Ground-state bootstrap of a loop of three Josephson junctions

Superconducting islands 1 and 2 and the ground, 0, are joined by the junctions 1–0, 1–2 and 2–0 (area 0.75). A junction of the default area, 1, has capacitance C and Josephson energy 15, in units of e²/2C. A further capacitance 2C joins each of 1–0 and 2–0. H = 4nᵀc⁻¹n + V, where c is the capacitance matrix in units of C, nⱼ = −i ∂/∂φⱼ counts Cooper pairs, with no cut-off, and
  V = −15 cos φ₁ − 11.25 cos φ₂ − 15 cos(φ₁ − φ₂).
Bound the ground energy E₀ on both sides.

Bounds, including derived ones, are rounded outwards (lower ones down, upper ones up). Gaps and growth factors come from the printed numbers.

Here c = [4, −1; −1, 3.75], so the charging energy is (15n₁² + 8n₁n₂ + 16n₂²)/14. The ground state is invariant under (φ₁, φ₂) → (−φ₁, −φ₂). For an angle θ, write i[H, θ] = 2κm with [θ, m] = i, and V′ = i[m, V]. The stationarity of m sin tθ is the recursion 2κt⟨m cos tθ m⟩ = ⟨V′ sin tθ⟩ − ½κt³⟨cos tθ⟩. For instance, at t = 1:
  θ = φ₁: κ = 15/14, m = (15n₁ + 4n₂)/15, V′ = 15 sin φ₁ + 3 sin φ₂ + 11 sin(φ₁ − φ₂)
    ⟨m cos θ m⟩ = (210 − 15⟨cos φ₁⟩ + 154⟨cos φ₂⟩ − 210⟨cos 2φ₁⟩ − 42⟨cos(φ₁ + φ₂)⟩ + 42⟨cos(φ₁ − φ₂)⟩ − 154⟨cos(2φ₁ − φ₂)⟩)/60
  θ = φ₁ − φ₂: κ = 23/14, m = (11n₁ − 12n₂)/23, V′ = (165 sin φ₁ − 135 sin φ₂ + 345 sin(φ₁ − φ₂))/23
    ⟨m cos θ m⟩ = (4830 + 1890⟨cos φ₁⟩ + 2310⟨cos φ₂⟩ − 529⟨cos(φ₁ − φ₂)⟩ − 2310⟨cos(2φ₁ − φ₂)⟩ − 1890⟨cos(φ₁ − 2φ₂)⟩ − 4830⟨cos(2φ₁ − 2φ₂)⟩)/2116
  θ = φ₂: κ = 8/7, m = 0.25n₁ + n₂, V′ = 3.75 sin φ₁ + 11.25 sin φ₂ − 11.25 sin(φ₁ − φ₂)
    ⟨m cos θ m⟩ = (315 + 315⟨cos φ₁⟩ − 32⟨cos φ₂⟩ − 105⟨cos(φ₁ + φ₂)⟩ + 105⟨cos(φ₁ − φ₂)⟩ − 315⟨cos 2φ₂⟩ − 315⟨cos(φ₁ − 2φ₂)⟩)/128

For a real periodic F, H is the local energy ε = (H exp F)/exp F plus a positive form in the operators ∂ⱼ − ∂ⱼF. Take
  F = 2.3 cos φ₁ + 1.9 cos φ₂ + 1.4 cos(φ₁ − φ₂)
  ∂₁F = −2.3 sin φ₁ − 1.4 sin(φ₁ − φ₂)
  ∂₂F = −1.9 sin φ₂ + 1.4 sin(φ₁ − φ₂)
  ε = (−18219 − 41484 cos φ₁ − 32504 cos φ₂ + 7935 cos 2φ₁ + 3496 cos(φ₁ + φ₂) − 39056 cos(φ₁ − φ₂) + 5776 cos 2φ₂ + 7084 cos(2φ₁ − φ₂) + 6384 cos(φ₁ − 2φ₂) + 4508 cos(2φ₁ − 2φ₂))/2800
A sum of squares proves ε ≥ −34.5, so E₀ ≥ −34.5. With more harmonics,
  F = 2.65 cos φ₁ + 2.14 cos φ₂ − 0.04 cos 2φ₁ + 2.29 cos(φ₁ − φ₂) − 0.21 cos(2φ₁ − φ₂) − 0.22 cos(φ₁ − 2φ₂)
  ε = (−3050166 − 4190532 cos φ₁ − 3456346 cos φ₂ + 1077279 cos 2φ₁ + 455176 cos(φ₁ + φ₂) − 3047252 cos(φ₁ − φ₂) + 814356 cos 2φ₂ − 63600 cos 3φ₁ − 13696 cos(2φ₁ + φ₂) + 1096766 cos(2φ₁ − φ₂) − 2464 cos(φ₁ + 2φ₂) + 898944 cos(φ₁ − 2φ₂) + 960 cos 4φ₁ − 329684 cos(3φ₁ − φ₂) + 1052619 cos(2φ₁ − 2φ₂) − 263648 cos(φ₁ − 3φ₂) + 8736 cos(4φ₁ − φ₂) − 324548 cos(3φ₁ − 2φ₂) − 352660 cos(2φ₁ − 3φ₂) + 26460 cos(4φ₁ − 2φ₂) + 38808 cos(3φ₁ − 3φ₂) + 30492 cos(2φ₁ − 4φ₂))/280000
Now ε ≥ −34.31, so E₀ ≥ −34.31.

At level L, an operator O combines products of up to L of V's exponentials, and of up to L − 1 with one nⱼ. Every state has ⟨O†O⟩ ≥ 0, and the ground state is stationary and has ⟨O†[H, O]⟩ ≥ 0 too. The least and greatest ⟨H⟩ that they allow bound E₀, by exactly checked semidefinite duals. The gap is from the lower bound to the best trial energy, relative to the zero-point energy, E₀ − min V ≈ 7.06.

L | operators | lower, from ⟨O†O⟩ alone | lower | upper | gap | seconds
1 | 9 | −34.45 | −34.43 | none | 0.034 | 0.07
2 | 33 | −34.1947 | −34.19235 | −33.81 | 3.5×10⁻⁵ | 0.4
3 | 75 | −34.192167 | −34.19210079 | −34.1909 | 1.2×10⁻⁷ | 3

Trial states give E₀ ≤ −33.58 (a product state) and E₀ ≤ −34.19209995 (all |nⱼ| ≤ 15). With constraints left out at level 2:

restriction | lower | distance from the best trial energy grows by
no exponential multiplies an nⱼ | −34.215 | ×92
only multiples of one term's angle | −34.19260 | ×2.0
⟨O†[H, O]⟩ ≥ 0 only at level 1, stationarity kept | −34.1945 | ×9.6
no new operator uses φ₁ | −34.19301 | ×3.6
no new operator uses φ₂ | −34.19287 | ×3.1

The constraints bound other means too. The last two columns are uncertified.

mean of | certified at level 2, with ⟨H⟩ ≤ the trial energy | an optimum of ⟨O†O⟩ ≥ 0 at level 1 | product state
cos φ₁ | [0.92170, 0.92173] | 0.92 | 0.93
cos(φ₁ − φ₂) | [0.90233, 0.90237] | 0.90 | 0.86
cos φ₂ | [0.91349, 0.91352] | 0.91 | 0.92
n₁² | [1.83016, 1.83047] | 1.70 | 1.77
n₁n₂ | [−0.70025, −0.70002] | −0.65 | 0 within 10⁻⁴
n₂² | [1.64901, 1.64938] | 1.52 | 1.60

O = −sin φ₁ − sin φ₂ + 0.1 sin(φ₁ − φ₂) has zero mean, ⟨O[H, O]⟩ ≤ 2.4 and ⟨O²⟩ ≥ 0.411, so E₁ − E₀ ≤ 5.840 (diagonalization gives 5.767). With a flux phase of π/2 on junction 1–2 instead, level 2 and a trial state put E₀ in [−29.27224, −29.27205], higher by at least 4.91. With a flux phase of π on junction 1–2 instead, level 2 and a trial state put E₀ in [−16.505, −16.482], higher by at least 17.6. The harmonic approximation min V + ½Σω, with min V ≈ −41.25 and ω ≈ 6.02, 8.42, gives −34.03, which is provably too high.